Bounding an observable with 2-RDM conditions: one C≡N bond of the singlet [B]C#N with its C–N bond stretched to 1.75 Å

The singlet CBN (SMILES [B]C#N), with its C–N bond stretched from 1.16 to 1.75 Å. It lies in the xy plane. We keep 6 electrons in 6 atom-centred combinations of RHF/6-31G* orbitals, and freeze the other 12. They are 1 = sp(C→N), 2 = sp(N→C), 3 = p(C), 4 = p(N), 5 = pz(C), 6 = pz(N).

H = Σ h_pq E_pq + ½ Σ (pq|rs)(E_pq E_rs − δ_qr E_ps), where E_pq = a_p†a_q + b_p†b_q, and a and b annihilate up and down electrons. Our bounds are for this finite model, defined by these rounded integrals, with h_pq = h_qp, (pq|rs) = (qp|rs) = (rs|pq) and all others zero. All energies are in millihartree.
h11 = −2718, h22 = −2910, h33 = −2318, h44 = −2591, h55 = −2318, h66 = −2588, h12 = −250, h13 = 12, h14 = −5, h23 = −2, h24 = −4, h34 = −5, h56 = −3
(11|11) = 744, (11|22) = 426, (11|33) = 574, (11|44) = 346, (11|55) = 574, (11|66) = 346, (22|22) = 831, (22|33) = 320, (22|44) = 652, (22|55) = 320, (22|66) = 651, (33|33) = 592, (33|44) = 283, (33|55) = 531, (33|66) = 278, (44|44) = 662, (44|55) = 278, (44|66) = 596, (55|55) = 591, (55|66) = 283, (66|66) = 661
(12|12) = 10, (13|13) = 61, (14|14) = 2, (15|15) = 61, (16|16) = 2, (23|23) = 1, (24|24) = 49, (25|25) = 1, (26|26) = 49, (34|34) = 5, (35|35) = 30, (36|36) = 1, (45|45) = 1, (46|46) = 33, (56|56) = 5
(11|12) = 7, (11|13) = 2, (11|23) = −1, (11|24) = 1, (11|34) = −15, (11|56) = −16, (22|12) = −10, (22|13) = 1, (22|14) = 1, (22|23) = 1, (22|34) = −20, (22|56) = −21, (33|12) = −2, (33|13) = −4, (33|23) = −2, (33|34) = −18, (33|56) = −15, (44|12) = −16, (44|13) = 1, (44|14) = 1, (44|23) = 1, (44|34) = −23, (44|56) = −21, (55|12) = −2, (55|13) = 1, (55|23) = −1, (55|24) = 1, (55|34) = −15, (55|56) = −18, (66|12) = −16, (66|14) = 1, (66|23) = 1, (66|24) = −1, (66|34) = −20, (66|56) = −23
(12|24) = 1, (12|34) = 4, (12|56) = 4, (13|14) = 2, (13|23) = 1, (13|24) = 11, (13|34) = 1, (14|23) = 1, (15|16) = 2, (15|25) = 1, (15|26) = 11, (15|35) = −2, (16|25) = 1, (23|24) = 1, (25|26) = 1, (26|46) = 1, (34|56) = 3, (35|36) = −1, (35|45) = −1, (35|46) = 2, (36|45) = 1, (36|46) = −1, (45|46) = −1

We want two-sided bounds on A = n1, the number of electrons in sp(C→N), in the lowest singlet. Which conditions matter for it? The variational 2-RDM (two-electron reduced density matrix) lower bound, or bootstrap, is a semidefinite program. Its unknowns are the one- and two-body moments (expectation values), and it minimizes ⟨H⟩ under conditions that the true state meets. The moments that it finds, the minimizer, need not be those of any state. They can be taken real, and averaged over spin rotations and the changes of orbitals' signs that leave H unchanged. We start with the sum rules ⟨N⟩ = 6, ⟨E_pq N⟩ = 6⟨E_pq⟩ and ⟨S²⟩ = 0, and with ⟨O†O⟩ ≥ 0 for every O that removes two electrons (the P condition), adds two (Q) or moves one (G). To bound A, we minimize ⟨A⟩ or ⟨−A⟩ instead, with the ceiling ⟨H⟩ ≤ −9766.22, which is just above the energy of CI with a fixed number of electrons in each group of orbitals (2 in {1,2}, 2 in {3,4}, 2 in {5,6}). We build several such CI states with the help of the exact eigenvector, and pick one with a small error. At each step we try further conditions, going on to larger ones, up to a limit, if none gains much. We shortlist them by their results, and from that list keep the cheapest that narrows the range at least three quarters as much as the best. Tables also give the gain in the energy bound.

For orbital 1, say, α1 = a1†a1, β1 = b1†b1, α1′ = 1 − α1, n1 = E11, m1 = 2 − n1, q1 = n1 − 1, S1 is its spin, and s1 projects on single occupation. A configuration lists the number of electrons in each orbital. We compare with a trial state, here the lowest singlet eigenvector, at −9768.718. Its main configurations, with their weights rounded down, are 111111 37.4%, 021111 10.8%, 201111 8.3%, 110211 6.7%, 111102 6.5%, 200211 4.2%. Numbers are computed in floating point unless they are called proved. Proved bounds are rounded outwards. Unproved energies and gains can be off by 1 in their last digit, as we round them so that they add up. Working uses the printed numbers, an expectation value given without working uses the unrounded moments, and a 0 may be a small number rounded.

The trial state has ⟨A⟩ = 1.0039. Adding λA to H, made Hermitian, would change its energy by λ⟨A⟩ − ½χλ² to second order, with χ = 1.27 per hartree. So actual states with a small extra energy g can shift ⟨A⟩ by about √(2χg). P, Q and G bound the energy by −9783.218, which is g = 16.998 below the ceiling, and that suggests a range of ±0.2078. Diagonalizing H + λA for all λ shows that actual singlet states within that g shift it by −0.2064 and +0.2098 at most.

Step 1. The range is 0.7975 to 1.2149, a width of 0.4174. We always look at the end that is further from the trial state's value. Here that is the upper end, the minimizer of ⟨−A⟩. We show a few of the moments, rounded, in units of 10⁻³. We mostly pick ones that differ a lot from the trial state's, or that A or a test below depends on.
moment | meaning | trial state | minimizer
n1 | electrons in sp(C→N) | 1004 | 1215
q1 | excess electrons in sp(C→N) | 4 | 215
q2 | excess electrons in sp(N→C) | −3 | −213
q1q2 | excess electrons in sp(C→N) times excess electrons in sp(N→C) | −376 | −409
q2q5 | excess electrons in sp(N→C) times excess electrons in pz(C) | 58 | 92
E31² | a pair from sp(C→N) to p(C) | −14 | −31
E42² | a pair from sp(N→C) to p(N) | −15 | −36
Against the trial state, the minimizer changes the terms of H that move no electrons by −11.87. Among the others, it saves most on moving a pair from sp(C→N) to p(C) (−1.04), then a pair from sp(N→C) to p(N) (−1.02), then a pair from sp(C→N) to pz(C) (−1.01).

In the first two steps we search separately for broken equations ⟨[H, E_pq]⟩ = 0, and may reserve a numbered test for one of them, even if other kinds of test promise more. To find the other numbered tests, we scan thousands of simple inequalities at the minimizer, and pick a few that it breaks, favouring short ones with a large estimated gain. For contrast, we sometimes add one that it meets.

(1) An eigenstate's energy doesn't change to first order when sp(C→N) is rotated into sp(N→C), so ⟨[H, E21]⟩ = 0. We write out the commutator's largest terms, with the moments as plain numbers, and add the others last.
⟨[H, E21]⟩ = ⟨−387 E21 + 385 E21n2 + 298 E21m1 − 288.5 q1 + 288.5 q2 + 306 E21q4 + 305 E21q6 + …⟩ = −387(0.8954) + 385(0.3186) + 298(0.3194) − 288.5(0.2149) + 288.5(−0.213) + 306(0.1384) + 305(0.1266) + 27.57 ≈ −143.59, which is impossible.

(2) The spin of sp(C→N) can couple to sp(N→C) only while that holds one electron, and S1·S2 is −¾ in a singlet and ¼ in a triplet. So S1·S2 ≥ −¾ s2.
⟨¾ s2 + S1·S2⟩ = ¾(590) + (−431) = 11.5, so it holds. The trial state gives 19.6.

Erdahl's T2 condition is ⟨O†O + OO†⟩ ≥ 0 for any sum O of products of a creator followed by two annihilators. The three-body terms cancel.
(3) This tests the amplitude for moving two electrons from sp(C→N) and sp(N→C) to p(C) and p(N) with the T2 operators u = b5†a1a2, v = b5†a3a4 and w = b2†a2a6, writing (u,v) for ⟨u†v + vu†⟩.
(u,u) = ⟨α1α2β5′ + α1′α2′β5⟩ = ⟨¼ + ¼ q1q2 − ¼ q1q5 − ¼ q2q5 + ⅓ S1·S2 + ⅓ S1·S5 + ⅓ S2·S5⟩ = 250 + ¼(−409) − ¼(−92) − ¼(92) + ⅓(−431) + ⅓(50) + ⅓(−56) ≈ 2.1
(v,v) = ⟨α3α4β5′ + α3′α4′β5⟩ = ⟨¼ + ¼ q3q4 − ¼ q3q5 − ¼ q4q5 + ⅓ S3·S4 + ⅓ S3·S5 + ⅓ S4·S5⟩ = 250 + ¼(−285) − ¼(−72) − ¼(72) + ⅓(−503) + ⅓(83) + ⅓(−110) ≈ 2.1
(w,w) = ⟨α2β2′α6 + α2′β2α6′⟩ = ⟨½ s2 + ⅔ S2·S6⟩ = ½(590) + ⅔(50) ≈ 328
(u,v) = ⟨a3†a4†a2a1⟩ = ⟨⅙ E31E42 − ⅙ E41E32⟩ = ⅙(32) − ⅙(57) ≈ −4.2
(u,w) = ⟨a6†b5†b2a1⟩ = ⟨⅙ E51E62 + ⅓ E61E52⟩ = ⅙(33) + ⅓(56) ≈ 24.2
(v,w) = 0
For O = 11u + 9v − w, (O,O) = 121(2.1) + 81(2.1) + 328 + 198(−4.2) − 22(24.2) − 18(0) ≈ −612, which is impossible. The trial state gives 526.

T1 is like T2, but for products of three annihilators. Three sets in braces give the orbitals for each of O's three factors. Doublet or quartet limits O to that spin. The Brillouin conditions are ⟨[H, E_pq]⟩ = 0, which holds in any eigenstate.
A condition's cost is its number of Lagrange multipliers: one for an equation or inequality, and r(r + 1)/2 for each spin block with r rows, which makes 2034 for P, Q and G.
To search for good orbitals for a type of condition, we estimate the gains of many choices for the end that we look at, solve with up to three of the most promising, and list the best for that end. Other candidates may just take the orbitals of a numbered test. In all we solve with 10 conditions, and list 6.
condition | cost | energy gain | least ⟨A⟩ | greatest ⟨A⟩ | width
(1) alone | 1 | 0.000 | 0.8808 | 1.1342 | 0.2534
(3) alone | 1 | 0.266 | 0.7991 | 1.2139 | 0.4148
Brillouin conditions | 15 | 0.000 | 0.9266 | 1.0867 | 0.1601
doublet T2 on {5,6}†{3,4}{3,4} | 36 | 0.242 | 0.7992 | 1.2144 | 0.4152
T1 on {1}{2,4}{1,2,3} | 51 | 0.326 | 0.7996 | 1.2135 | 0.4139
quartet T2 on {3,4,6}†{1,5,6}{2,5,6} | 171 | 0.138 | 0.7984 | 1.2144 | 0.4160
The Brillouin conditions close 0% of the energy gap, but 62% of the range. We keep the Brillouin conditions.

Step 2. We look at the upper end, the minimizer of ⟨−A⟩.
moment | meaning | trial state | minimizer
n1 | electrons in sp(C→N) | 1004 | 1087
q1 | excess electrons in sp(C→N) | 4 | 87
q2 | excess electrons in sp(N→C) | −3 | −65
s2 | sp(N→C) singly occupied | 620 | 636
E31² | a pair from sp(C→N) to p(C) | −14 | −28

(4) X = q1 + q2, the electrons in sp(C→N) and sp(N→C) less 2, takes integer values, so X² ≥ X.
⟨X⟩ = ⟨q1 + q2⟩ = 87 + (−65) = 22
⟨X²⟩ = ⟨2 − s1 − s2 + 2 q1q2⟩ = 2000 − 631 − 636 + 2(−365) = 3
⟨½X(X − 1)⟩ = ½(3) − ½(22) = −9.5, which is impossible. The trial state gives 3.4.

T2′ extends T2 by letting each of its two squares add its own single annihilators, on any of the same orbitals, to O. Braces limit O to some orbitals. We can ask that a few orbitals have a positive reduced density matrix, with only the electron numbers and spins that the other orbitals can complete. Its higher moments are new unknowns, shared with any other condition on those orbitals.
We solve with 25 conditions, and list 10. From a long list like this one we also drop some at random, but never the best of all for that end.
condition | cost | energy gain | least ⟨A⟩ | greatest ⟨A⟩ | width
(4) for every choice of orbitals | 15 | 0.000 | 0.9267 | 1.0862 | 0.1595
T2′ on {1,2} | 81 | 0.000 | 0.9266 | 1.0867 | 0.1601
density matrices of {1,2,5}, {3,4,6}, {3,5,6} and {4,5,6} | 420 | 1.373 | 0.9310 | 1.0840 | 0.1530
T2′ on {4,5,6} | 606 | 0.317 | 0.9280 | 1.0863 | 0.1583
quartet T2 on {1,2,3,4,5,6}†{1,5,6}{2,5,6} | 666 | 0.181 | 0.9272 | 1.0858 | 0.1586
density matrix of {1,2,3,5} | 860 | 4.607 | 0.9374 | 1.0753 | 0.1379
T1 on {1,2,3,4,6} | 875 | 1.761 | 0.9315 | 1.0824 | 0.1509
quartet T2 on {1,2,3,4,5}†{1,3,5,6}{2,3,5,6} | 1275 | 0.877 | 0.9305 | 1.0830 | 0.1525
all of T1 | 2695 | 4.718 | 0.9421 | 1.0710 | 0.1289
T2′ on {1,2,5,6} | 2928 | 1.009 | 0.9299 | 1.0839 | 0.1540
We keep all of T1.

Step 3. We look at the upper end, the minimizer of ⟨−A⟩.
moment | meaning | trial state | minimizer
n1 | electrons in sp(C→N) | 1004 | 1071
q1 | excess electrons in sp(C→N) | 4 | 71
q2 | excess electrons in sp(N→C) | −3 | −57
E21E65 | electrons from sp(C→N) to sp(N→C) and from pz(C) to pz(N) | 584 | 534
E43E65 | electrons from p(C) to p(N) and from pz(C) to pz(N) | 452 | 352

A triangle inequality says that the probabilities of an occupation pattern on three spin orbitals and of its opposite have a nonnegative sum.
We solve with 18 conditions, and list 10.
condition | cost | energy gain | least ⟨A⟩ | greatest ⟨A⟩ | width
density matrix of {1,2,3} | 105 | 0.000 | 0.9421 | 1.0708 | 0.1287
all triangle inequalities | 440 | 0.000 | 0.9421 | 1.0710 | 0.1289
quartet T2 on {1,3,4,5}†{1,3,4,6}{2,3,4,6} | 820 | 0.000 | 0.9421 | 1.0708 | 0.1287
density matrix of {1,2,3,5} | 860 | 2.825 | 0.9472 | 1.0647 | 0.1175
T1 on {1,2,3,4,5} | 875 | 0.000 | 0.9421 | 1.0710 | 0.1289
quartet T2 on {1,2,3,6}†{1,3,4,5,6}{2,3,4,5,6} | 1830 | 0.467 | 0.9443 | 1.0691 | 0.1248
quartet T2 | 4095 | 2.059 | 0.9496 | 1.0652 | 0.1156
T2′ on {2,3,4,5,6}†{1,2}{2,4,5,6} | 4458 | 2.314 | 0.9503 | 1.0625 | 0.1122
T2′ on {1,2,3,5,6} | 10455 | 3.106 | 0.9524 | 1.0586 | 0.1062
T2′ on {1,2,3,4,6}†{1,4,5}{1,2,3,4,5,6} | 12708 | 3.934 | 0.9560 | 1.0528 | 0.0968
We keep T2′ on {1,2,3,4,6}†{1,4,5}{1,2,3,4,5,6}.

In one more step we solve with 8 conditions, but the one that we would keep narrows the range by only 2%. We stop without it.

For comparison, we add whole conditions to P, Q and G in place of ours.
condition | cost | energy gap | width | width with the Brillouin conditions too
all of T1 | 2695 | 9.782 | 0.3561 | 0.1289
all of T2′ | 30201 | 3.558 | 0.2474 | 0.0789

For the conditions that we kept, the Lagrange multipliers write A and −A as constants plus terms with nonnegative expectation values (sum-of-squares certificates, too long to print). Rounding them and the trial state, checking in exact arithmetic and rounding the result outwards proves 0.9560 ≤ ⟨A⟩ ≤ 1.0529.